Temple's inequality for two bosons and an impurity on a triangle

The bonds ⟨ij⟩ are 1–2, 1–3, 2–3. Two bosons hop with amplitude −t and an impurity with −t′. Two bosons on one site have energy U, and each boson on the impurity's site adds V. Enclose the lowest eigenvalue E₀ for
  (a) t = 2; t′ = 4; U = 8; V = 1
  (b) t = 1; t′ = 4; U = 2; V = −2
  (c) t = 2; t′ = 1; U = −2; V = 6

Bounds on energies and overlaps are rounded outwards (lower ones down, upper ones up). Percentages come from the rounded numbers as printed.

(a) Let ψ depend on the particles' sites, in the order named. No off-diagonal element is positive, so by Perron–Frobenius some ground state is nonnegative and has every symmetry. Up to the site permutations (1 2 3) and (1 2), and exchanging the bosons, the amplitudes (with their weights) are ψ₁ on [1,1,1] (3), ψ₂ on [1,1,2] (6), ψ₃ on [1,2,1] (12), ψ₄ on [1,2,3] (6). The weight w counts the configurations that share an amplitude. H is symmetric for the squared norm Σ wψ², and ⟨H⟩ = Σ wψ(Hψ)/Σ wψ². On the amplitudes, H acts as
  (Hψ)₁ = 10ψ₁ − 8ψ₂ − 8ψ₃
  (Hψ)₂ = −4ψ₁ + 4ψ₂ − 4ψ₃ − 4ψ₄
  (Hψ)₃ = −2ψ₁ − 2ψ₂ − 5ψ₃ − 6ψ₄
  (Hψ)₄ = −4ψ₂ − 12ψ₃

Delete row and column 3. What is left maps (1, 1, 1) to (2, −4, −4), so none of its levels is below the smallest entry-by-entry ratio of the second vector to the first (Barta). By interlacing, the second level of these equations is at least β = −4. Then ⟨(H − E₀)(H − β)⟩ ≥ 0 gives E₀ ≥ ⟨H⟩ − σ²/(β − ⟨H⟩), for a state of variance σ² with ⟨H⟩ < β (Temple), while E₀ ≤ ⟨H⟩.

ψ = (1, 1, 2, 2) has Hψ = (−14, −16, −26, −28), and
  ⟨ψ|ψ⟩ = 3 + 6 + 48 + 24 = 81
  ⟨ψ|Hψ⟩ = −42 − 96 − 624 − 336 = −1098
  ⟨Hψ|Hψ⟩ = 588 + 1536 + 8112 + 4704 = 14940
So ⟨H⟩ = −1098/81 = −122/9 ≤ −13.5555 and σ² = 14940/81 − (1098/81)² ≈ 0.6914. In terms of the three sums, Temple's bound is (β⟨ψ|Hψ⟩ − ⟨Hψ|Hψ⟩)/(β⟨ψ|ψ⟩ − ⟨ψ|Hψ⟩), so E₀ ≥ [−4·(−1098) − 14940]/[−4·81 + 1098] = −586/43 ≥ −13.6280.

ψ = (8, 9, 15, 16) has Hψ = (−112, −120, −205, −216), and
  ⟨ψ|ψ⟩ = 192 + 486 + 2700 + 1536 = 4914
  ⟨ψ|Hψ⟩ = −2688 − 6480 − 36900 − 20736 = −66804
  ⟨Hψ|Hψ⟩ = 37632 + 86400 + 504300 + 279936 = 908268
So ⟨H⟩ = −66804/4914 ≤ −13.5946 and σ² = 908268/4914 − (66804/4914)² ≈ 0.0188. Then E₀ ≥ [−4·(−66804) − 908268]/[−4·4914 + 66804] ≥ −13.5966. This state's squared overlap with the ground state is at least (β − ⟨H⟩)/(β − E₀) (Eckart), and so by the lower bound at least 0.999.

Hence −13.5966 ≤ E₀ ≤ −13.5946, a gap of 0.015% of the trial energy's depth below the best unsymmetrized configuration (at 0). Numerically (uncertified) E₀ ≈ −13.59552, so the lower bound has 54% of the slack.

(b) Now
  (Hψ)₁ = −2ψ₁ − 8ψ₂ − 4ψ₃
  (Hψ)₂ = −4ψ₁ − 2ψ₂ − 2ψ₃ − 2ψ₄
  (Hψ)₃ = −ψ₁ − ψ₂ − 7ψ₃ − 5ψ₄
  (Hψ)₄ = −2ψ₂ − 10ψ₃

Delete row and column 3. What is left maps (4, 3, 1) to (−32, −24, −6), so β = −8.

ψ = (3, 2, 3, 3) has Hψ = (−34, −28, −41, −34), and
  ⟨ψ|ψ⟩ = 27 + 24 + 108 + 54 = 213
  ⟨ψ|Hψ⟩ = −306 − 336 − 1476 − 612 = −2730
  ⟨Hψ|Hψ⟩ = 3468 + 4704 + 20172 + 6936 = 35280
So ⟨H⟩ = −2730/213 = −910/71 ≤ −12.8169 and σ² = 35280/213 − (2730/213)² ≈ 1.3608. Then E₀ ≥ [−8·(−2730) − 35280]/[−8·213 + 2730] = −2240/171 ≥ −13.0995.

ψ = (13, 10, 15, 13) has Hψ = (−166, −128, −193, −170), and
  ⟨ψ|ψ⟩ = 507 + 600 + 2700 + 1014 = 4821
  ⟨ψ|Hψ⟩ = −6474 − 7680 − 34740 − 13260 = −62154
  ⟨Hψ|Hψ⟩ = 82668 + 98304 + 446988 + 173400 = 801360
So ⟨H⟩ = −62154/4821 ≤ −12.8923 and σ² = 801360/4821 − (62154/4821)² ≈ 0.0102. Then E₀ ≥ [−8·(−62154) − 801360]/[−8·4821 + 62154] ≥ −12.8945. This state's squared overlap with the ground state is at least 0.999.

Hence −12.8945 ≤ E₀ ≤ −12.8923, a gap of 0.020% of the trial energy's depth below the best unsymmetrized configuration (at −2). Numerically E₀ ≈ −12.89326, so the lower bound has 56% of the slack.

(c) Now
  (Hψ)₁ = 10ψ₁ − 2ψ₂ − 8ψ₃
  (Hψ)₂ = −ψ₁ − 3ψ₂ − 4ψ₃ − 4ψ₄
  (Hψ)₃ = −2ψ₁ − 2ψ₂ + 3ψ₃ − 3ψ₄
  (Hψ)₄ = −4ψ₂ − 6ψ₃

Delete row and column 2. What is left maps (2, 3, 5) to (−4, −10, −18), so β = −18/5.

ψ = (1, 4, 2, 3) has Hψ = (−14, −33, −13, −28), and
  ⟨ψ|ψ⟩ = 3 + 96 + 48 + 54 = 201
  ⟨ψ|Hψ⟩ = −42 − 792 − 312 − 504 = −1650
  ⟨Hψ|Hψ⟩ = 588 + 6534 + 2028 + 4704 = 13854
So ⟨H⟩ = −1650/201 = −550/67 ≤ −8.2089 and σ² = 13854/201 − (1650/201)² ≈ 1.5384. Then E₀ ≥ [−(18/5)·(−1650) − 13854]/[−(18/5)·201 + 1650] = −6595/772 ≥ −8.5428.

ψ = (5, 16, 7, 13) has Hψ = (−38, −133, −60, −106), and
  ⟨ψ|ψ⟩ = 75 + 1536 + 588 + 1014 = 3213
  ⟨ψ|Hψ⟩ = −570 − 12768 − 5040 − 8268 = −26646
  ⟨Hψ|Hψ⟩ = 4332 + 106134 + 43200 + 67416 = 221082
So ⟨H⟩ = −26646/3213 = −8882/1071 ≤ −8.2931 and σ² = 221082/3213 − (26646/3213)² ≈ 0.0317. Then E₀ ≥ [−(18/5)·(−26646) − 221082]/[−(18/5)·3213 + 26646] ≥ −8.3000. This state's squared overlap with the ground state is at least 0.998.

Hence −8.3000 ≤ E₀ ≤ −8.2931, a gap of 0.11% of the trial energy's depth below the best unsymmetrized configuration (at −2). Numerically E₀ ≈ −8.29492, so the lower bound has 74% of the slack.